Raising a lower bound with T1 and T2 operators, a few at a time: one B–C σ bond and one C–C π bond of vinylborane with its C1–C2–B–H7 dihedral at 150°

Vinylborane (C₂H₅B, SMILES C=CB, with its heavy atoms numbered from the left), turned about its C2–B bond so that the dihedral C1–C2–B–H7 is 150° (from 0°). Bond lengths in Å: C1–C2 1.33; C2–B 1.54. We keep 4 electrons in 4 localized RHF/cc-pVDZ orbitals, and freeze the other 18. Filled in the mean field: 1 = σ(C2–B), 2 = π(C1–C2). Empty: 3 = π*(C1–C2), 4 = σ*(C2–B).

Let a_p and b_p remove an up and a down electron from orbital p, and E_pq = a_p†a_q + b_p†b_q. Then H = Σ h_pq E_pq + ½ Σ (pq|rs) (E_pq E_rs − δ_qr E_ps) is defined by these rounded integrals, with h_pq = h_qp and (pq|rs) = (qp|rs) = (rs|pq). Any others are set to zero. That can drop small repulsion integrals, apart from their mean field, which we add to h. With that and the rounding, this H is only a model of the active space. Energies are in millihartree.
h11 = −2094, h22 = −1556, h33 = −1287, h44 = −1075, h12 = 2, h14 = −189, h23 = 214, h34 = 1
(11|11) = 682, (11|22) = 383, (11|33) = 402, (11|44) = 591, (22|22) = 430, (22|33) = 452, (22|44) = 357, (33|33) = 507, (33|44) = 376, (44|44) = 561
(12|12) = 25, (13|13) = 27, (14|14) = 128, (23|23) = 129, (24|24) = 11, (34|34) = 17
(11|14) = 58, (11|23) = −114, (22|14) = 70, (22|23) = −10, (33|14) = 91, (44|14) = 39, (44|23) = −102
(12|13) = −24, (12|24) = 9, (12|34) = −16, (13|24) = −12, (13|34) = 19, (14|23) = −40, (24|34) = −12

E₀ is the lowest energy of this finite-basis H for N↑ = 2 up and N↓ = 2 down electrons. Write u_p = a_p†a_p and d_p = b_p†b_p for the occupations. ⟨H⟩ is linear in the moments, the expectation values of normal-ordered products, which make up the reduced density matrices (RDMs). As H is real, we can take the state to be real, so that a product and its adjoint have the same moment. We also average every state over exchanging up and down, so that ⟨d1⟩ = ⟨u1⟩ and so on. Minimizing ⟨H⟩ over all values of the moments that meet a chosen set of necessary conditions is a semidefinite program, and gives a lower bound (the variational 2-RDM method, or bootstrap).

The N-representability conditions that we impose are:
- Sum rules: ⟨(N↑ − 2)X⟩ = ⟨(N↓ − 2)X⟩ = 0, where X is 1, a_p†a_q or b_p†b_q.
- The square O†O has ⟨O†O⟩ ≥ 0 for every real combination O of the operators in a chosen basis, so that their moment matrix ⟨A†B⟩ is positive semidefinite. It has a block for each way of changing N↑ and N↓, up to exchanging them: a†a (with b†b and 1), a†b, aa, ba, a†a†, a†b†, a and a†. Complete blocks give the P (pair), Q (hole pair) and G (particle–hole) conditions.

For a cubic operator O, the three-body terms cancel in the anticommutator {O†, O} = O†O + OO†, which we take as its square. So ⟨{O†, O}⟩ ≥ 0 is one more condition on the same moments (Erdahl). Cubic operators in the basis get blocks of their own, with entries ⟨{A†, B}⟩. The blocks are a†aa (with b†ba) and b†aa, which if complete give the T2 condition, and aaa and baa, which give T1.

This H is small enough to diagonalize, so we do that first. To make a trial state, we take the main kets of the exact lowest state, and optimize and round their amplitudes. This trial state, which we don't normalize, gives an upper bound. In its kets, pq creates the singlet pair a_p†b_q† + a_q†b_p†, and pp creates a_p†b_p†.
ψ = 1000|11 22⟩ − 179|11 33⟩ − 68|22 44⟩ − 15|12 34⟩ − 15|22 33⟩ + 14|33 44⟩ + 10|14 23⟩ − 4|11 44⟩ + 3|14 33⟩
Its energy is U ≈ −4741.157, and its correlation energy, counted from its first ket, is 35. The orbitals hold 1.99, 1.94, 0.06 and 0.01 electrons. By the gap we mean U minus the lower bound, and by a gain or loss a rise or fall of the lower bound. We also use E₀ to judge our progress and decide when to stop.

We start with every linear and quadratic operator in the basis. The bound is then −4742.470.

At each step we look for single operators or small groups that would rule out the current minimizer, and shortlist them, mainly by cheap estimates that use ψ. We try each candidate by solving again, and keep the one that raises the bound most per operator. Those that we show or work through are picked afterwards: the winner, and a sample that favours large gains and violations. Choices are made before rounding, and ties or very near ties are broken arbitrarily. Gains, losses and computed bounds follow from the rounded gaps, so a very small gain or loss shows as zero. Moments, matrix entries, weights and other diagnostics are each rounded from unrounded values, so they can disagree in the last digits, or show as zero when small. Numbers are computed in floating point unless they are called proved. Proved bounds are rounded outwards, and the windows between them come from the printed numbers, as do percentages. By the minimizer we mean the optimal moments, taken near their analytic centre if they aren't unique.

The dual solution is a certificate: it writes ⟨H⟩ as the bound plus nonnegative terms, such as weighted squares. A term's slack is its value in ψ, so the slacks add up to the gap and show where the bound, or ψ, falls short. In a tight certificate, an operator's square can therefore have a large weight only if the operator nearly annihilates ψ. A certificate's split into squares isn't unique, so squares that we quote in different places can come from different splits. If a square averages to −v at the minimizer, forcing it up to zero should raise the bound by about kv²/2, where k is its stiffness. A new operator often gains more than that, since it allows other squares too. One extra solve gives the stiffness of every square: 1/k = gᵀ(∇²Φ)⁻¹g, where g is the gradient of that average with respect to the independent moments, and Φ = −μ Σ log det is the interior-point solver's barrier, summed over the blocks and scalar inequalities, at the central path's point with μ = gap/200.

Step 1. The gap is 1.313. We try 22 candidates, and show 8.
Slack in each block or other part of the certificate, leaving out any that rounds to zero: a†a 0.91, a†b 0.10, aa 0.03, ba 0.14, a†a† 0.02, a†b† 0.11.
(a) The minimizer has ⟨a1†b3†b4a2⟩ = 0.0051 (0.0036 in ψ; coefficient −64 in ⟨H⟩, counting every term with this moment) and ⟨u1u4⟩ = 0 (0.00023 in ψ). For A = b1†a4a1 and B = b2†a3a1,
⟨{A†, A}⟩ = ⟨u1⟩ + ⟨u1u4⟩ − ⟨u1d1⟩ − ⟨u1d4⟩ = −0.00002
⟨{A†, B}⟩ = −⟨a1†b3†b4a2⟩ = −0.0051, ⟨{B†, B}⟩ = ⟨u2⟩ + ⟨u1u3⟩ − ⟨u1d2⟩ − ⟨u2d3⟩ = 0.035
So O = A + 0.1B has ⟨{O†, O}⟩ = −0.00069, against 0.000073 in ψ.
Adding b1†a4a1 and b2†a3a1 would give the enlarged matrix the lowest eigenvalue −0.00075, whose eigenvector's square has stiffness 1700000, which suggests a gain of 0.48. They gain 0.308, and separately they gain 0.001 and 0.000.
(b) The minimizer has ⟨u1d3⟩ = 0.0306 (0.0312 in ψ) and ⟨u3⟩ = 0.0327 (0.0322 in ψ). For A = b1a3a2 and B = b2a4a2,
⟨{A†, A}⟩ = 1 − ⟨u1⟩ − ⟨u2⟩ − ⟨u3⟩ + ⟨u1d2⟩ + ⟨u1d3⟩ + ⟨u2u3⟩ = −0.00002
⟨{A†, B}⟩ = ⟨a1†b3†b4a2⟩ = 0.0051, ⟨{B†, B}⟩ = 1 − 2⟨u2⟩ − ⟨u4⟩ + ⟨u2u4⟩ + ⟨u2d2⟩ + ⟨u2d4⟩ = 0.035
So O = A − 0.1B has ⟨{O†, O}⟩ = −0.00069, against 0.000073 in ψ.
Adding b1a3a2 and b2a4a2 would give eigenvalue −0.00075 and stiffness 1700000, so we expect 0.48. They gain 0.308, and separately they gain 0.001 and 0.000.
(c) The minimizer has ⟨a1†b3†b4a2⟩ = 0.0051 (0.0036 in ψ; coefficient −64 in ⟨H⟩) and ⟨a1†a3†a4a2⟩ = 0.0074 (0.0059 in ψ; coefficient 96 in ⟨H⟩). For A = b1†a4a1, B = b2†a4a2 and C = b2†a3a1,
⟨{A†, A}⟩ = ⟨u1⟩ + ⟨u1u4⟩ − ⟨u1d1⟩ − ⟨u1d4⟩ = 0
⟨{A†, B}⟩ = −⟨a1†b2†b1a2⟩ = −0.0005, ⟨{B†, B}⟩ = ⟨u2⟩ + ⟨u2u4⟩ − ⟨u2d2⟩ − ⟨u2d4⟩ = 0.0010
⟨{A†, C}⟩ = −⟨a1†b3†b4a2⟩ = −0.0051, ⟨{B†, C}⟩ = ⟨a1†a3†a4a2⟩ = 0.0074, ⟨{C†, C}⟩ = ⟨u2⟩ + ⟨u1u3⟩ − ⟨u1d2⟩ − ⟨u2d3⟩ = 0.035
So O = A − 0.8B + 0.3C has ⟨{O†, O}⟩ = −0.0020, against 0.00054 in ψ.
Adding b1†a4a1, b2†a3a1 and b2†a4a2 would give eigenvalue −0.0012 and stiffness 530000, so we expect 0.38. They gain 0.385, and separately they gain 0.001, 0.000 and 0.000.
Gains from other candidates: b2†a4a1 → 0.002; b4†a3a2 → 0.002; b1a4a1 and b3a4a3 → 0.172; b4a4a1 → 0.002; b2a3a2 → 0.002.
We keep b1†a4a1 and b2†a3a1. The new certificate has b2†a3a1 in the square of b1†a4a1 + 0.1 b2†a3a1, with weight 515.

Step 2. The gap is 1.005. We try 22 candidates, and show 8.
(a) The minimizer has ⟨a1†a3†a4a2⟩ = 0.0076 (0.0059 in ψ; coefficient 96 in ⟨H⟩). For A = b2†a4a2 and B = b2†a3a1,
⟨{A†, A}⟩ = ⟨u2⟩ + ⟨u2u4⟩ − ⟨u2d2⟩ − ⟨u2d4⟩ = 0.00099
⟨{A†, B}⟩ = ⟨a1†a3†a4a2⟩ = 0.0076, ⟨{B†, B}⟩ = ⟨u2⟩ + ⟨u1u3⟩ − ⟨u1d2⟩ − ⟨u2d3⟩ = 0.035
So O = A − 0.2B has ⟨{O†, O}⟩ = −0.00065, against 0.00024 in ψ.
Adding b2†a4a2 would give eigenvalue −0.00072 and stiffness 250000, so we expect 0.065. It gains 0.077.
(b) The minimizer has ⟨u2u3⟩ = 0.00021 (0.00043 in ψ) and ⟨a1†b1†b2a2⟩ = 0.0039 (0.0028 in ψ; coefficient 50 in ⟨H⟩). For A = b1†a3a2 and B = b2†a3a1,
⟨{A†, A}⟩ = ⟨u1⟩ − ⟨u1d2⟩ − ⟨u1d3⟩ + ⟨u2u3⟩ = −0.00012
⟨{A†, B}⟩ = −⟨a1†b1†b2a2⟩ = −0.0039, ⟨{B†, B}⟩ = ⟨u2⟩ + ⟨u1u3⟩ − ⟨u1d2⟩ − ⟨u2d3⟩ = 0.035
So O = A + 0.1B has ⟨{O†, O}⟩ = −0.00055, against 0.000016 in ψ.
Adding b1†a3a2 would give eigenvalue −0.00069 and stiffness 2500000, so we expect 0.60. It gains 0.360.
(c) The minimizer has ⟨u1u4⟩ = 0.00002 (0.00023 in ψ). For A = b1†a4a1, B = b3†a3a1 and C = b2†a3a1,
⟨{A†, A}⟩ = ⟨u1⟩ + ⟨u1u4⟩ − ⟨u1d1⟩ − ⟨u1d4⟩ = 0.000350
⟨{A†, B}⟩ = −⟨a1†b3†b4a3⟩ = 0.00021, ⟨{B†, B}⟩ = ⟨u3⟩ + ⟨u1u3⟩ − ⟨u1d3⟩ − ⟨u3d3⟩ = 0.0009
⟨{A†, C}⟩ = −⟨a1†b3†b4a2⟩ = −0.00351, ⟨{B†, C}⟩ = ⟨a2†a3⟩ − ⟨d1a2†a3⟩ − ⟨d3a2†a3⟩ = 0.0005, ⟨{C†, C}⟩ = ⟨u2⟩ + ⟨u1u3⟩ − ⟨u1d2⟩ − ⟨u2d3⟩ = 0.0352
So O = A − 0.3B + 0.1C has ⟨{O†, O}⟩ = −0.000075, against 0.00019 in ψ.
Adding b3†a3a1 would give eigenvalue −0.000066 and stiffness 1800000, so we expect 0.004. It gains 0.009.
Gains from other candidates: b1†b3a2 → 0.000; b1†a3a2, b2†a4a2 and b3†a2a1 → 0.635; b2†a2a1 → 0.006; b3†a4a3 → 0.015; b1a4a1 and b2a4a2 → 0.359.
We keep b1†a3a2, which takes two electrons from π(C1–C2) and π*(C1–C2) and puts one into σ(C2–B). Since b1†a3a2 puts an electron into the nearly full σ(C2–B), and its adjoint puts an electron into the nearly full π(C1–C2), both nearly annihilate ψ, and its square averages to only 0.0002 there. The new certificate has b1†a3a2 in the square of b1†a3a2 + 0.11 b2†a3a1 + 0.1 b1†a4a1, with weight 773.

Step 3. The gap is 0.645. We try 23 candidates, and show 8.
(a) The minimizer has ⟨u2u4⟩ = 0.0043 (0.0051 in ψ) and ⟨a1†a3†a4a2⟩ = 0.0074 (0.0059 in ψ; coefficient 96 in ⟨H⟩). For A = b2†a4a2 and B = b2†a3a1,
⟨{A†, A}⟩ = ⟨u2⟩ + ⟨u2u4⟩ − ⟨u2d2⟩ − ⟨u2d4⟩ = 0.0007
⟨{A†, B}⟩ = ⟨a1†a3†a4a2⟩ = 0.0074, ⟨{B†, B}⟩ = ⟨u2⟩ + ⟨u1u3⟩ − ⟨u1d2⟩ − ⟨u2d3⟩ = 0.034
So O = A − 0.2B has ⟨{O†, O}⟩ = −0.00090, against 0.00024 in ψ.
Adding b2†a4a2 would give eigenvalue −0.0010 and stiffness 210000, so we expect 0.11. It gains 0.119.
(b) The minimizer has ⟨u4⟩ = 0.0061 (0.0056 in ψ) and ⟨a1†b4†b2a3⟩ = 0.00046 (0.00018 in ψ; coefficient −48 in ⟨H⟩). For A = b4a4a1 and B = b2a4a3,
⟨{A†, A}⟩ = 1 − ⟨u1⟩ − 2⟨u4⟩ + ⟨u1u4⟩ + ⟨u1d4⟩ + ⟨u4d4⟩ = −0.0003
⟨{A†, B}⟩ = ⟨a1†b4†b2a3⟩ = 0.00046, ⟨{B†, B}⟩ = 1 − ⟨u2⟩ − ⟨u3⟩ − ⟨u4⟩ + ⟨u2d3⟩ + ⟨u2d4⟩ + ⟨u3u4⟩ = 0.0001
So O = A − 0.7B has ⟨{O†, O}⟩ = −0.00090, against 0.000070 in ψ.
Adding b4a4a1 and b2a4a3 would give eigenvalue −0.00060 and stiffness 700000, so we expect 0.13. They gain 0.068, and separately they gain 0.025 and 0.000.
(c) The minimizer has ⟨u4⟩ = 0.0061 (0.0056 in ψ). For A = b4a4a1,
⟨{A†, A}⟩ = 1 − ⟨u1⟩ − 2⟨u4⟩ + ⟨u1u4⟩ + ⟨u1d4⟩ + ⟨u4d4⟩ = −0.00028
So O = A has ⟨{O†, O}⟩ = −0.00028, against 0.00023 in ψ.
Adding b4a4a1 would give eigenvalue −0.00028 and stiffness 950000, so we expect 0.037. It gains 0.025.
Gains from other candidates: b4†b2a3 → 0.003; b1†a3a1 and b1†a4a2 → 0.092; b3†a4a3 → 0.052; b4†a3a2 → 0.029; b3a3a2 and b1a4a3 → 0.046.
We keep b2†a4a2, which takes two electrons from π(C1–C2) and σ*(C2–B) and puts one into π(C1–C2).

Step 4. The gap is 0.526. We try 23 candidates, and show 8.
(a) The minimizer has ⟨a1†a3†a4a2⟩ = 0.0068 (0.0059 in ψ; coefficient 96 in ⟨H⟩) and ⟨u2u4⟩ = 0.0046 (0.0051 in ψ). For A = b2†a4a2, B = b2†a3a1 and C = b3†a2a1,
⟨{A†, A}⟩ = ⟨u2⟩ + ⟨u2u4⟩ − ⟨u2d2⟩ − ⟨u2d4⟩ = 0.00133
⟨{A†, B}⟩ = ⟨a1†a3†a4a2⟩ = 0.00678, ⟨{B†, B}⟩ = ⟨u2⟩ + ⟨u1u3⟩ − ⟨u1d2⟩ − ⟨u2d3⟩ = 0.0345
⟨{A†, C}⟩ = ⟨a1†b2†b3a4⟩ = 0.0278, ⟨{B†, C}⟩ = −⟨a2†b2†b3a3⟩ = 0.1738, ⟨{C†, C}⟩ = ⟨u3⟩ + ⟨u1u2⟩ − ⟨u1d3⟩ − ⟨u2d3⟩ = 0.96
So O = A − 0.5B + 0.06C has ⟨{O†, O}⟩ = −0.00046, against 0.000086 in ψ.
Adding b3†a2a1 would give eigenvalue −0.00052 and stiffness 680000, so we expect 0.092. It gains 0.156.
(b) The minimizer has ⟨a1†b4†b2a3⟩ = 0.0006 (0.0002 in ψ; coefficient −48 in ⟨H⟩) and ⟨u4⟩ = 0.00584 (0.00558 in ψ). For A = b4a4a1 and B = b2a4a3,
⟨{A†, A}⟩ = 1 − ⟨u1⟩ − 2⟨u4⟩ + ⟨u1u4⟩ + ⟨u1d4⟩ + ⟨u4d4⟩ = 0
⟨{A†, B}⟩ = ⟨a1†b4†b2a3⟩ = 0.00059, ⟨{B†, B}⟩ = 1 − ⟨u2⟩ − ⟨u3⟩ − ⟨u4⟩ + ⟨u2d3⟩ + ⟨u2d4⟩ + ⟨u3u4⟩ = 0.0001
So O = A − B has ⟨{O†, O}⟩ = −0.0011, against 0.00006 in ψ.
Adding b4a4a1 and b2a4a3 would give eigenvalue −0.00055 and stiffness 660000, so we expect 0.10. They gain 0.085, though neither helps alone.
(c) The minimizer has ⟨u3⟩ = 0.0327 (0.0322 in ψ) and ⟨a1†b4†b2a3⟩ = 0.0006 (0.0002 in ψ; coefficient −48 in ⟨H⟩). For A = b1a4a3 and B = b3a3a2,
⟨{A†, A}⟩ = 1 − ⟨u1⟩ − ⟨u3⟩ − ⟨u4⟩ + ⟨u1d3⟩ + ⟨u1d4⟩ + ⟨u3u4⟩ = 0.0000
⟨{A†, B}⟩ = −⟨a1†b4†b2a3⟩ = −0.00059, ⟨{B†, B}⟩ = 1 − ⟨u2⟩ − 2⟨u3⟩ + ⟨u2u3⟩ + ⟨u2d3⟩ + ⟨u3d3⟩ = 0.0001
So O = A + 0.9B has ⟨{O†, O}⟩ = −0.0010, against 0.00006 in ψ.
Adding b3a3a2 and b1a4a3 would give eigenvalue −0.00056 and stiffness 670000, so we expect 0.11. They gain 0.088, and separately they gain 0.000 and 0.000.
Gains from other candidates: b2†a2a1 → 0.018; b2†a4a1 → 0.000; b3†a4a3 → 0.107; b4a2a1 and b2a3a2 → 0.080; b1a4a3 → 0.000.
We keep b3†a2a1, which takes two electrons from σ(C2–B) and π(C1–C2) and puts one into π*(C1–C2). To see why b2†a3a1 and b3†a2a1 go together, note that b2†a3a1|11 33⟩ = −b3†a2a1|11 22⟩. These kets have amplitudes −179 and 1000 in ψ, so they cancel in b2†a3a1 − 0.18 b3†a2a1. Its square averages to 0.0041 in ψ, against 0.035 for b2†a3a1 alone. The new certificate has b3†a2a1 in the square of b1†a4a1 − 0.57 b2†a4a2 + 0.43 b2†a3a1 − 0.3 b1†a3a2 − 0.05 b3†a2a1, with weight 382, and its cross terms with b3†a2a1 supply 12 of the coefficient 54 of ⟨a1†b1†b3a3⟩ in ⟨H⟩.

Step 5. The gap is 0.370. We try 23 candidates, and show 8.
Terms with most slack, taking at most one from each block: the square of a2†a3 + b2†b3 + 0.76 u3 − 1.51 + … with weight 145 has 0.14.
(a) The minimizer has ⟨u3⟩ = 0.03248 (0.03217 in ψ) and ⟨a1†b2†b1a3⟩ = 0.00037 (0.00004 in ψ; coefficient −96 in ⟨H⟩). For A = b1a4a3, B = b2a4a1 and C = b4a3a1,
⟨{A†, A}⟩ = 1 − ⟨u1⟩ − ⟨u3⟩ − ⟨u4⟩ + ⟨u1d3⟩ + ⟨u1d4⟩ + ⟨u3u4⟩ = −0.00004
⟨{A†, B}⟩ = ⟨a1†b2†b1a3⟩ = 0.00037, ⟨{B†, B}⟩ = 1 − ⟨u1⟩ − ⟨u2⟩ − ⟨u4⟩ + ⟨u1u4⟩ + ⟨u1d2⟩ + ⟨u2d4⟩ = 0.0004
⟨{A†, C}⟩ = −⟨a1†b4†b1a4⟩ = −0.0006, ⟨{B†, C}⟩ = ⟨a2†b4†b3a4⟩ = −0.0002, ⟨{C†, C}⟩ = 1 − ⟨u1⟩ − ⟨u3⟩ − ⟨u4⟩ + ⟨u1u3⟩ + ⟨u1d4⟩ + ⟨u3d4⟩ = 0.0015
So O = A − 0.4B + 0.3C has ⟨{O†, O}⟩ = −0.00045, against 0.000061 in ψ.
Adding b4a3a1, b2a4a1 and b1a4a3 would give eigenvalue −0.00038 and stiffness 1400000, so we expect 0.10. They gain 0.080, and separately they gain 0.000, 0.000 and 0.001.
(b) The minimizer has ⟨u3d4⟩ = 0.0016 (0.0010 in ψ) and ⟨a1†b4†b2a3⟩ = 0.00050 (0.00018 in ψ; coefficient −48 in ⟨H⟩). For A = b3†a4a3 and B = b1†a3a2,
⟨{A†, A}⟩ = ⟨u3⟩ + ⟨u3u4⟩ − ⟨u3d3⟩ − ⟨u3d4⟩ = 0.00006
⟨{A†, B}⟩ = ⟨a1†b4†b2a3⟩ = 0.00050, ⟨{B†, B}⟩ = ⟨u1⟩ − ⟨u1d2⟩ − ⟨u1d3⟩ + ⟨u2u3⟩ = 0.0004
So O = A − 0.8B has ⟨{O†, O}⟩ = −0.00048, against 0.000048 in ψ.
Adding b3†a4a3 would give eigenvalue −0.00038 and stiffness 750000, so we expect 0.054. It gains 0.062.
Gains from other candidates: b2†a2a1 → 0.028; b2†a2a1, b3†a4a3 and b4†a4a1 → 0.115; b3†a3a1 → 0.035; b2a4a1, b3a3a2 and b1a4a3 → 0.081; b3a3a2 and b1a4a3 → 0.058; b1a4a3 → 0.001.
We keep b3†a4a3, which takes two electrons from π*(C1–C2) and σ*(C2–B) and puts one into π*(C1–C2).

Step 6. The gap is 0.308. We try 23 candidates, and show 9.
(a) The minimizer has ⟨a1†b1†b3a2⟩ = 0.00033 (0.00000 in ψ; coefficient −96 in ⟨H⟩). For A = b2†a2a1 and B = b1†a3a2,
⟨{A†, A}⟩ = ⟨u2⟩ + ⟨u1u2⟩ − ⟨u1d2⟩ − ⟨u2d2⟩ = −0.00003
⟨{A†, B}⟩ = ⟨a1†b1†b3a2⟩ = 0.00033, ⟨{B†, B}⟩ = ⟨u1⟩ − ⟨u1d2⟩ − ⟨u1d3⟩ + ⟨u2u3⟩ = 0.0003
So O = A − 0.6B has ⟨{O†, O}⟩ = −0.00032, against 0.00028 in ψ.
Adding b2†a2a1 would give eigenvalue −0.00034 and stiffness 510000, so we expect 0.029. It gains 0.027.
(b) The minimizer has ⟨u2d4⟩ = 0.00456 (0.00476 in ψ). For A = b4a2a1 and B = b1a4a2,
⟨{A†, A}⟩ = 1 − ⟨u1⟩ − ⟨u2⟩ − ⟨u4⟩ + ⟨u1u2⟩ + ⟨u1d4⟩ + ⟨u2d4⟩ = −0.00009
⟨{A†, B}⟩ = −⟨a1†b4†b1a4⟩ = −0.00053, ⟨{B†, B}⟩ = 1 − ⟨u1⟩ − ⟨u2⟩ − ⟨u4⟩ + ⟨u1d2⟩ + ⟨u1d4⟩ + ⟨u2u4⟩ = 0.0015
So O = A + 0.3B has ⟨{O†, O}⟩ = −0.00027, against 0.000016 in ψ.
Adding b4a2a1 and b1a4a2 would give eigenvalue −0.00026 and stiffness 930000, so we expect 0.031. They gain 0.019, and separately they gain 0.003 and 0.000.
(c) The minimizer has ⟨d1a2†a3⟩ = 0.0033 (0.0001 in ψ; coefficient −456 in ⟨H⟩) and ⟨a1†b1†b3a2⟩ = 0.00033 (0.00000 in ψ; coefficient −96 in ⟨H⟩). For A = b1†a3a2, B = b3†a3a1 and C = b2†a3a1,
⟨{A†, A}⟩ = ⟨u1⟩ − ⟨u1d2⟩ − ⟨u1d3⟩ + ⟨u2u3⟩ = 0.000283
⟨{A†, B}⟩ = −⟨a1†b1†b3a2⟩ = −0.00033, ⟨{B†, B}⟩ = ⟨u3⟩ + ⟨u1u3⟩ − ⟨u1d3⟩ − ⟨u3d3⟩ = 0.0017
⟨{A†, C}⟩ = −⟨a1†b1†b2a2⟩ = −0.00311, ⟨{B†, C}⟩ = ⟨a2†a3⟩ − ⟨d1a2†a3⟩ − ⟨d3a2†a3⟩ = 0.0003, ⟨{C†, C}⟩ = ⟨u2⟩ + ⟨u1u3⟩ − ⟨u1d2⟩ − ⟨u2d3⟩ = 0.0354
So O = A + 0.2B + 0.1C has ⟨{O†, O}⟩ = −0.000037, against 0.000061 in ψ.
Adding b3†a3a1 would give eigenvalue −0.000077 and stiffness 4000000, so we expect 0.012. It gains 0.024.
Gains from other candidates: b2†a3a2 and b4†a4a3 → 0.016; b2†a4a3 → 0.002; b3†a3a1, b3†a4a2 and b4†a4a1 → 0.079; b4†a3a2 → 0.010; b2a4a1, b3a4a1 and b1a4a3 → 0.040; b2a4a3 → 0.000.
We keep b2†a2a1, which takes two electrons from σ(C2–B) and π(C1–C2) and puts one into π(C1–C2).

Step 7. The gap is 0.281. We try 22 candidates, and show 9.
(a) For A = b4a2a1 and B = b2a4a1,
⟨{A†, A}⟩ = 1 − ⟨u1⟩ − ⟨u2⟩ − ⟨u4⟩ + ⟨u1u2⟩ + ⟨u1d4⟩ + ⟨u2d4⟩ = −0.00001
⟨{A†, B}⟩ = ⟨a2†b4†b2a4⟩ = −0.00038, ⟨{B†, B}⟩ = 1 − ⟨u1⟩ − ⟨u2⟩ − ⟨u4⟩ + ⟨u1u4⟩ + ⟨u1d2⟩ + ⟨u2d4⟩ = 0.0003
So O = A + 0.7B has ⟨{O†, O}⟩ = −0.00040, against 0.000009 in ψ.
Adding b4a2a1 and b2a4a1 would give eigenvalue −0.00027 and stiffness 310000, so we expect 0.011. They gain 0.012, though neither helps alone.
(b) For A = b2†a2a1 and B = b4†a4a1,
⟨{A†, A}⟩ = ⟨u2⟩ + ⟨u1u2⟩ − ⟨u1d2⟩ − ⟨u2d2⟩ = 0.00005
⟨{A†, B}⟩ = −⟨a2†b4†b2a4⟩ = 0.00038, ⟨{B†, B}⟩ = ⟨u4⟩ + ⟨u1u4⟩ − ⟨u1d4⟩ − ⟨u4d4⟩ = 0.0004
So O = A − 0.6B has ⟨{O†, O}⟩ = −0.00026, against 0.000002 in ψ.
Adding b4†a4a1 would give eigenvalue −0.00027 and stiffness 430000, so we expect 0.016. It gains 0.026.
(c) For A = b4a2a1 and B = b1a4a2,
⟨{A†, A}⟩ = 1 − ⟨u1⟩ − ⟨u2⟩ − ⟨u4⟩ + ⟨u1u2⟩ + ⟨u1d4⟩ + ⟨u2d4⟩ = −0.00001
⟨{A†, B}⟩ = −⟨a1†b4†b1a4⟩ = −0.00055, ⟨{B†, B}⟩ = 1 − ⟨u1⟩ − ⟨u2⟩ − ⟨u4⟩ + ⟨u1d2⟩ + ⟨u1d4⟩ + ⟨u2u4⟩ = 0.0014
So O = A + 0.3B has ⟨{O†, O}⟩ = −0.00021, against 0.000016 in ψ.
Adding b4a2a1 and b1a4a2 would give eigenvalue −0.00020 and stiffness 720000, so we expect 0.014. They gain 0.011, though neither helps alone.
Gains from other candidates: b1†a2a1 → 0.000; b2†a3a2 → 0.001; b2†a3a2 and b4†a4a3 → 0.013; b3†a4a2 → 0.017; b4†a3a2 → 0.021; b2a4a1, b3a4a1 and b1a4a3 → 0.027.
We keep b4†a4a1, which takes two electrons from σ(C2–B) and σ*(C2–B) and puts one into σ*(C2–B). The new certificate has b4†a4a1 in the square of b1†a4a1 − 0.56 b3†a4a3 + 0.52 b1†a3a2 + 0.27 b4†a4a1 + 0.2 b2†a3a1 − 0.017 b3†a2a1 + …, with weight 270, and its cross terms with b4†a4a1 supply −27 of the coefficient −48 of ⟨a2†b4†b3a4⟩ in ⟨H⟩.

Step 8. The gap is 0.255. We try 23 candidates, and show 7.
Terms with most slack: the square of a2†a3 + b2†b3 + 0.64 u2 − 1.26 + … with weight 121 has 0.10; the square of b3a3 − 0.29 b4a4 + 0.18 b2a2 + 0.13 b4a1 + … with weight 114 has 0.023.
(a) The minimizer has ⟨d1a2†a3⟩ = 0.004 (0.000 in ψ; coefficient −456 in ⟨H⟩). For A = b2†a4a1, B = b3†a4a1 and C = b1†a4a2,
⟨{A†, A}⟩ = ⟨u2⟩ + ⟨u1u4⟩ − ⟨u1d2⟩ − ⟨u2d4⟩ = 0.00032
⟨{A†, B}⟩ = ⟨a2†a3⟩ − ⟨d1a2†a3⟩ − ⟨d4a2†a3⟩ = −0.00029, ⟨{B†, B}⟩ = ⟨u3⟩ + ⟨u1u4⟩ − ⟨u1d3⟩ − ⟨u3d4⟩ = 0.00019
⟨{A†, C}⟩ = −⟨a1†b1†b2a2⟩ = −0.0031, ⟨{B†, C}⟩ = −⟨a1†b1†b3a2⟩ = −0.0001, ⟨{C†, C}⟩ = ⟨u1⟩ − ⟨u1d2⟩ − ⟨u1d4⟩ + ⟨u2u4⟩ = 0.036
So O = A + 0.8B + 0.1C has ⟨{O†, O}⟩ = −0.00030, against 0.00016 in ψ.
Adding b1†a4a2, b2†a4a1 and b3†a4a1 would give eigenvalue −0.00020 and stiffness 650000, so we expect 0.013. They gain 0.052, and separately they gain 0.000, 0.000 and 0.000.
(b) The minimizer has ⟨a1†a4⟩ = −0.0016 (−0.0005 in ψ; coefficient −756 in ⟨H⟩). For A = b3†a4a3, B = b4†a4a1, C = b1†a4a1 and D = b3†a4a2,
⟨{A†, A}⟩ = ⟨u3⟩ + ⟨u3u4⟩ − ⟨u3d3⟩ − ⟨u3d4⟩ = 0.00020
⟨{A†, B}⟩ = −⟨a1†b3†b4a3⟩ = 0.00005, ⟨{B†, B}⟩ = ⟨u4⟩ + ⟨u1u4⟩ − ⟨u1d4⟩ − ⟨u4d4⟩ = 0.00050
⟨{A†, C}⟩ = −⟨a1†b3†b1a3⟩ = 0.00027, ⟨{B†, C}⟩ = ⟨a1†a4⟩ − ⟨d1a1†a4⟩ − ⟨d4a1†a4⟩ = −0.00005, ⟨{C†, C}⟩ = ⟨u1⟩ + ⟨u1u4⟩ − ⟨u1d1⟩ − ⟨u1d4⟩ = 0.00044
⟨{A†, D}⟩ = ⟨u4a2†a3⟩ − ⟨d3a2†a3⟩ = 0.00103, ⟨{B†, D}⟩ = −⟨a1†b3†b4a2⟩ = −0.0037, ⟨{C†, D}⟩ = −⟨a1†b2†b1a3⟩ = −0.0002, ⟨{D†, D}⟩ = ⟨u3⟩ + ⟨u2u4⟩ − ⟨u2d3⟩ − ⟨u3d4⟩ = 0.035
So O = A − 0.8B − 0.6C − 0.1D has ⟨{O†, O}⟩ = −0.00025, against 0.000062 in ψ.
Adding b3†a4a2 would give eigenvalue −0.00018 and stiffness 720000, so we expect 0.012. It gains 0.032.
Gains from other candidates: b1†a2a1 → 0.000; b4†a3a2 → 0.013; b1a3a1, b2a3a2 and b3a3a2 → 0.051; b4a3a1, b1a4a2 and b1a4a3 → 0.016; b2a4a1, b3a4a1 and b1a4a3 → 0.026.
We keep b3†a4a2, which takes two electrons from π(C1–C2) and σ*(C2–B) and puts one into π*(C1–C2).

Step 9. The gap is 0.223. We try 23 candidates, and show 11.
Slack by part: a†a 0.122, a†b 0.012, ba 0.049, a†b† 0.026, b†aa 0.014.
(a) The minimizer has ⟨d1a2†a3⟩ = 0.0025 (0.0001 in ψ; coefficient −456 in ⟨H⟩). For A = b3†a4a1, B = b2†a4a1, C = b1†a4a2 and D = b1†a4a3,
⟨{A†, A}⟩ = ⟨u3⟩ + ⟨u1u4⟩ − ⟨u1d3⟩ − ⟨u3d4⟩ = 0.00017
⟨{A†, B}⟩ = ⟨a2†a3⟩ − ⟨d1a2†a3⟩ − ⟨d4a2†a3⟩ = −0.00029, ⟨{B†, B}⟩ = ⟨u2⟩ + ⟨u1u4⟩ − ⟨u1d2⟩ − ⟨u2d4⟩ = 0.00027
⟨{A†, C}⟩ = −⟨a1†b1†b3a2⟩ = 0.0000, ⟨{B†, C}⟩ = −⟨a1†b1†b2a2⟩ = −0.0030, ⟨{C†, C}⟩ = ⟨u1⟩ − ⟨u1d2⟩ − ⟨u1d4⟩ + ⟨u2u4⟩ = 0.036
⟨{A†, D}⟩ = −⟨a1†b1†b3a3⟩ = 0.016, ⟨{B†, D}⟩ = −⟨a1†b1†b3a2⟩ = 0.000, ⟨{C†, D}⟩ = −⟨d1a2†a3⟩ + ⟨u4a2†a3⟩ = 0.00, ⟨{D†, D}⟩ = ⟨u1⟩ − ⟨u1d3⟩ − ⟨u1d4⟩ + ⟨u3u4⟩ = 0.96
So O = A + 0.9B + 0.1C − 0.02D has ⟨{O†, O}⟩ = −0.00057, against 0.000066 in ψ.
Adding b1†a4a2, b1†a4a3, b2†a4a1 and b3†a4a1 would give eigenvalue −0.00033 and stiffness 1100000, so we expect 0.060. They gain 0.091.
(b) The minimizer has ⟨a2†a3⟩ = 0.0021 (0.0001 in ψ; coefficient 856 in ⟨H⟩) and ⟨d3a2†a3⟩ = −0.0007 (0.0001 in ψ; coefficient 0 in ⟨H⟩). For A = b2a3a2, B = b3a3a2 and C = b1a3a1,
⟨{A†, A}⟩ = 1 − 2⟨u2⟩ − ⟨u3⟩ + ⟨u2u3⟩ + ⟨u2d2⟩ + ⟨u2d3⟩ = 0.00027
⟨{A†, B}⟩ = −⟨a2†a3⟩ + ⟨d2a2†a3⟩ + ⟨d3a2†a3⟩ = −0.00029, ⟨{B†, B}⟩ = 1 − ⟨u2⟩ − 2⟨u3⟩ + ⟨u2u3⟩ + ⟨u2d3⟩ + ⟨u3d3⟩ = 0.00017
⟨{A†, C}⟩ = ⟨a1†b1†b2a2⟩ = 0.0030, ⟨{B†, C}⟩ = ⟨a1†b1†b3a2⟩ = 0.0000, ⟨{C†, C}⟩ = 1 − 2⟨u1⟩ − ⟨u3⟩ + ⟨u1u3⟩ + ⟨u1d1⟩ + ⟨u1d3⟩ = 0.036
So O = A + 0.8B − 0.1C has ⟨{O†, O}⟩ = −0.00033, against 0.00016 in ψ.
Adding b1a3a1, b2a3a2 and b3a3a2 would give eigenvalue −0.00021 and stiffness 2700000, so we expect 0.060. They gain 0.047, though none of them helps alone.
Gains from other candidates: b1†a2a1 → 0.000; b1†a3a1 and b4†a4a3 → 0.006; b1†a4a3, b2†a4a1 and b3†a4a1 → 0.058; b2†a4a1 → 0.000; b4†a3a2 → 0.008; b1a3a1, b4a3a1, b2a3a2 and b3a3a2 → 0.074; b3a4a1, b2a3a2 and b3a3a2 → 0.041; b2a3a2 and b3a3a2 → 0.008; b2a3a2, b3a3a2, b1a4a2 and b1a4a3 → 0.039.
We keep b1†a4a2, b1†a4a3, b2†a4a1 and b3†a4a1. Note that (b3†a4a1)†|22 33⟩ = −(b1†a4a3)†|11 22⟩. These kets have amplitudes −15 and 1000 in ψ, so they cancel in the adjoint of b3†a4a1 − 0.015 b1†a4a3. Its square averages to 0.000014 in ψ, against 0.00023 for b3†a4a1 alone. The new certificate has b1†a4a3 in the square of b3†a4a1 + 0.74 b2†a4a1 + 0.06 b1†a3a2 − 0.015 b1†a4a3 + …, with weight 321, and its cross terms with b1†a4a3 supply 9.4 of the coefficient 54 of ⟨a1†b1†b3a3⟩ in ⟨H⟩.

Step 10. The gap is 0.132. We try 22 candidates, and show 9.
Terms with most slack: the square of a1†a4 + b1†b4 − 0.17 a2†a3 − 0.17 b2†b3 + … with weight 483 has 0.043; the square of b4a3 + b3a4 − 0.04 b4a4 + 0.04 b4a2 + … with weight 50 has 0.017; the square of a1†b2† + a2†b1† + 0.12 a2†b2† − 0.05 a1†b3† + … with weight 41 has 0.014.
add | lowest eigenvector of the enlarged matrix | eigenvalue −v | eigenvector's square in ψ | k | kv²/2 | gain
b2†a4a3 | 0.7 b2†a4a2 − 0.4 b2†a2a1 − 0.4 b4†a4a1 + 0.03 b2†a4a3 + … | −0.000061 | 0.000023 | 2700000 | 0.005 | 0.011
b3†a3a1 | 0.5 b2†a4a2 − 0.5 b3†a4a3 − 0.4 b3†a3a1 − 0.4 b2†a3a1 + … | −0.000052 | 0.000024 | 2900000 | 0.004 | 0.010
b3†a3a2 | 0.9 b3†a4a1 − 0.3 b3†a3a2 + 0.1 b2†a4a1 + 0.08 b2†a4a2 + … | −0.000018 | 0.0000003 | 31000000 | 0.005 | 0.008
b4†a3a1 | b3†a4a1 + 0.2 b2†a4a1 + 0.03 b4†a3a1 + … | −0.000028 | 0.0000033 | 20000000 | 0.008 | 0.011
b4†a3a2 | 0.6 b4†a3a2 − 0.5 b3†a4a3 + 0.5 b2†a4a2 − 0.2 b2†a3a1 + … | −0.00019 | 0.000041 | 420000 | 0.008 | 0.009
b4†a4a2 | 0.8 b3†a4a1 + 0.6 b2†a4a1 + 0.2 b4†a4a2 + 0.06 b1†a4a2 + … | −0.000040 | 0.000013 | 6000000 | 0.005 | 0.012
b4a2a1, b1a4a2 | 0.9 b4a2a1 + 0.4 b1a4a2 | −0.000056 | 0.0000029 | 2900000 | 0.005 | 0.007
b1a3a1, b4a3a1, b1a4a3 | 0.9 b1a4a3 + 0.4 b4a3a1 − 0.016 b1a3a1 | −0.000060 | 0.0000026 | 2500000 | 0.005 | 0.004
b4a3a1, b1a4a3 | 0.9 b1a4a3 + 0.4 b4a3a1 | −0.000051 | 0.0000027 | 2500000 | 0.003 | 0.003
We keep b4†a4a2, which takes two electrons from π(C1–C2) and σ*(C2–B) and puts one into σ*(C2–B).

Step 11. The gap is 0.120. We try 22 candidates, and show 7.
add | eigenvector | −v | in ψ | k | kv²/2 | gain
b1†a2a1 | 0.9 b1†a2a1 − 0.4 b4†a4a2 − 0.2 b2†a4a1 + 0.06 b3†a4a1 + … | −0.000042 | 0.0000020 | 2000000 | 0.002 | 0.003
b1†a3a1 | 0.8 b3†a4a1 − 0.4 b1†a3a1 + 0.2 b4†a4a2 + 0.2 b2†a4a1 + … | −0.000044 | 0.000034 | 1300000 | 0.001 | 0.003
b2†a4a3 | 0.7 b2†a4a2 − 0.4 b4†a4a1 − 0.3 b3†a4a3 + 0.03 b2†a4a3 + … | −0.000061 | 0.000020 | 2600000 | 0.005 | 0.011
b4†a3a1 | 0.9 b4†a4a2 − 0.4 b2†a4a1 − 0.1 b4†a3a1 − 0.09 b3†a4a1 + … | −0.000082 | 0.0000066 | 1200000 | 0.004 | 0.011
b4†a3a2 | 0.6 b4†a3a2 − 0.5 b3†a4a3 + 0.5 b2†a4a2 − 0.3 b2†a3a1 + … | −0.00024 | 0.000034 | 440000 | 0.013 | 0.014
b4†a4a3 | 0.8 b4†a4a3 − 0.5 b3†a4a1 − 0.4 b4†a4a2 − 0.06 b1†a4a2 + … | −0.00014 | 0.000037 | 550000 | 0.005 | 0.006
b4a3a1, b1a4a2, b1a4a3 | 0.9 b1a4a3 + 0.4 b4a3a1 − 0.1 b1a4a2 | −0.000062 | 0.000018 | 1400000 | 0.003 | 0.006
We keep b4†a3a2, which takes two electrons from π(C1–C2) and π*(C1–C2) and puts one into σ*(C2–B). Since b4†a3a2 takes an electron from the nearly empty π*(C1–C2), and its adjoint takes an electron from the nearly empty σ*(C2–B), both nearly annihilate ψ, and its square averages to only 0.0002 there. The new certificate has b4†a3a2 in the square of b4†a4a1 − 0.8 b4†a3a2 + 0.75 b1†a4a1 + 0.07 b3†a4a2 + …, with weight 242, and its cross terms with b4†a3a2 supply 29 of the coefficient 34 of ⟨a3†b3†b4a4⟩ in ⟨H⟩.

Step 12. The gap is 0.106. We try 24 candidates, and show 6.
Slack by part: a†a 0.052, a†b 0.006, ba 0.015, a†b† 0.024, b†aa 0.009.
add | eigenvector | −v | in ψ | k | kv²/2 | gain
b1†a2a1 | 0.9 b1†a2a1 + 0.4 b2†a4a1 − 0.3 b4†a4a2 + 0.05 b1†a4a2 + … | −0.000031 | 0.0000030 | 2400000 | 0.001 | 0.002
b4†a3a1 | 0.9 b4†a4a2 + 0.4 b2†a4a1 − 0.1 b4†a3a1 − 0.09 b3†a4a1 + … | −0.000056 | 0.0000076 | 1900000 | 0.003 | 0.007
b3†a3a1 | 0.6 b3†a3a1 − 0.4 b2†a4a2 + 0.4 b3†a4a3 + 0.4 b4†a3a2 + … | −0.000048 | 0.000014 | 2300000 | 0.003 | 0.007
b3†a3a2 | 0.6 b2†a4a1 + 0.6 b3†a3a2 + 0.4 b4†a4a2 + 0.1 b3†a4a1 + … | −0.000015 | 0.0000036 | 5400000 | 0.001 | 0.001
b4a2a1, b4a3a1, b1a4a3 | 0.9 b1a4a3 + 0.4 b4a3a1 + 0.3 b4a2a1 | −0.000038 | 0.000012 | 1700000 | 0.001 | 0.002
b3a4a1, b1a4a2, b1a4a3 | 0.8 b1a4a3 + 0.6 b3a4a1 − 0.1 b1a4a2 | −0.000023 | 0.000014 | 2400000 | 0.001 | 0.001
We keep b4†a3a1, which takes two electrons from σ(C2–B) and π*(C1–C2) and puts one into σ*(C2–B).

Step 13. The gap is 0.099. We try 13 candidates, and show 8.
Terms with most slack: the square of a1†a4 + b1†b4 − 0.21 a2†a3 − 0.21 b2†b3 + … with weight 387 has 0.031; the square of a1†b2† + a2†b1† − 0.07 a1†b3† − 0.07 a3†b1† + … with weight 52 has 0.018.
add | eigenvector | −v | in ψ | k | kv²/2 | gain
b1†a2a1 | 0.9 b1†a2a1 + 0.4 b4†a4a2 − 0.2 b1†a3a2 − 0.1 b1†a4a1 + … | −0.0000059 | 0.000011 | 5300000 | <0.001 | 0.001
b2†a3a2 | 0.9 b4†a4a2 − 0.3 b2†a4a1 − 0.2 b2†a3a2 + 0.2 b1†a4a1 + … | −0.0000043 | 0.000011 | 6200000 | <0.001 | 0.001
b2†a4a3 | 0.5 b2†a4a2 − 0.5 b4†a3a2 + 0.5 b1†a3a2 + 0.04 b2†a4a3 + … | −0.000049 | 0.0000088 | 3500000 | 0.004 | 0.007
b3†a3a1 | 0.5 b3†a3a1 + 0.4 b3†a4a3 + 0.4 b4†a3a2 − 0.3 b2†a4a2 + … | −0.000036 | 0.000012 | 3000000 | 0.002 | 0.006
b3†a3a2 | 0.7 b4†a4a2 − 0.7 b3†a3a2 − 0.2 b4†a3a1 − 0.1 b3†a4a1 + … | −0.000019 | 0.0000031 | 2900000 | 0.001 | 0.003
b4†a4a3 | 0.7 b4†a4a3 − 0.6 b4†a4a2 − 0.4 b3†a4a1 − 0.07 b1†a4a2 + … | −0.00015 | 0.000015 | 810000 | 0.009 | 0.007
b4a2a1, b1a4a2, b1a4a3 | 0.8 b4a2a1 + 0.4 b1a4a2 − 0.3 b1a4a3 | −0.000025 | 0.000019 | 5100000 | 0.002 | 0.003
b4a3a1, b1a4a2, b1a4a3 | 0.9 b1a4a3 + 0.4 b4a3a1 − 0.2 b1a4a2 | −0.000026 | 0.000019 | 5100000 | 0.002 | 0.003
We keep b2†a4a3, which takes two electrons from π*(C1–C2) and σ*(C2–B) and puts one into π(C1–C2).

With 17 operators added, the bound is −4741.249 and the gap is 0.092. We stop here, because little is left to gain in this way.

To judge what completing one block would gain, we can add up kv²/2 over the negative eigenvectors that it would have at the last minimizer:
block | lowest eigenvalue | Σ kv²/2 | gain
a†aa | −0.00042 | 0.10 | 0.075
b†aa | −0.000063 | 0.004 | 0.017
aaa | 0 | 0 | 0.000
baa | −0.000063 | 0.004 | 0.017
Completing every cubic block would leave a gap of 0.017.

To see which of the first 12 choices still matter, we take each out of the final basis in turn:
operators | gain when added | loss if removed now
b1†a4a1, b2†a3a1 | 0.308 | 0.050
b1†a3a2 | 0.360 | 0.007
b2†a4a2 | 0.119 | 0.035
b3†a2a1 | 0.156 | 0.033
b3†a4a3 | 0.062 | 0.037
b2†a2a1 | 0.027 | 0.005
b4†a4a1 | 0.026 | 0.006
b3†a4a2 | 0.032 | 0.010
b1†a4a2, b1†a4a3, b2†a4a1, b3†a4a1 | 0.091 | 0.080
b4†a4a2 | 0.012 | 0.012
b4†a3a2 | 0.014 | 0.004
b4†a3a1 | 0.007 | 0.009

The sum-of-squares certificate for the conditions that we chose, rounded to rational numbers and verified in exact arithmetic, proves E₀ ≥ −4741.249. These are some of its main squares:
weight | operator | slack
501 | a2†b2† + 0.18 a3†b3† + 0.12 a1†b1† + 0.06 a1†b4† + … | 0.016
881 | b3†a4a1 + 0.27 b2†a4a1 + … | 0.001
587 | b1†a4a1 + 0.22 b4†a4a1 + 0.19 b2†a3a1 + 0.07 b2†a2a1 + … | 0.001
490 | b4†a4a2 − 0.14 b4†a3a1 + 0.09 b2†a4a1 + 0.03 b1†a4a2 + … | 0.003
414 | b3†a4a3 − 0.26 b2†a4a2 + 0.26 b2†a3a1 + 0.25 b1†a3a2 + … | 0.007
202 | b4†a4a1 − 0.76 b1†a3a2 − 0.3 b2†a4a2 + 0.19 b3†a4a2 + … | 0.0003
Note that a2†b2†|11 33⟩ = a3†b3†|11 22⟩. These kets have amplitudes −179 and 1000 in ψ, so they cancel in a2†b2† + 0.18 a3†b3†. Its square averages to 0.00004 in ψ, against 0.031 for a2†b2† alone.

With the trial state, we have proved −4741.249 ≤ E₀ ≤ −4741.156, a window of 0.093, or 0.27% of ψ's correlation energy. Our earlier diagonalization gave E₀ ≈ −4741.173, so the lower bound is off by 0.076 and the upper by 0.017.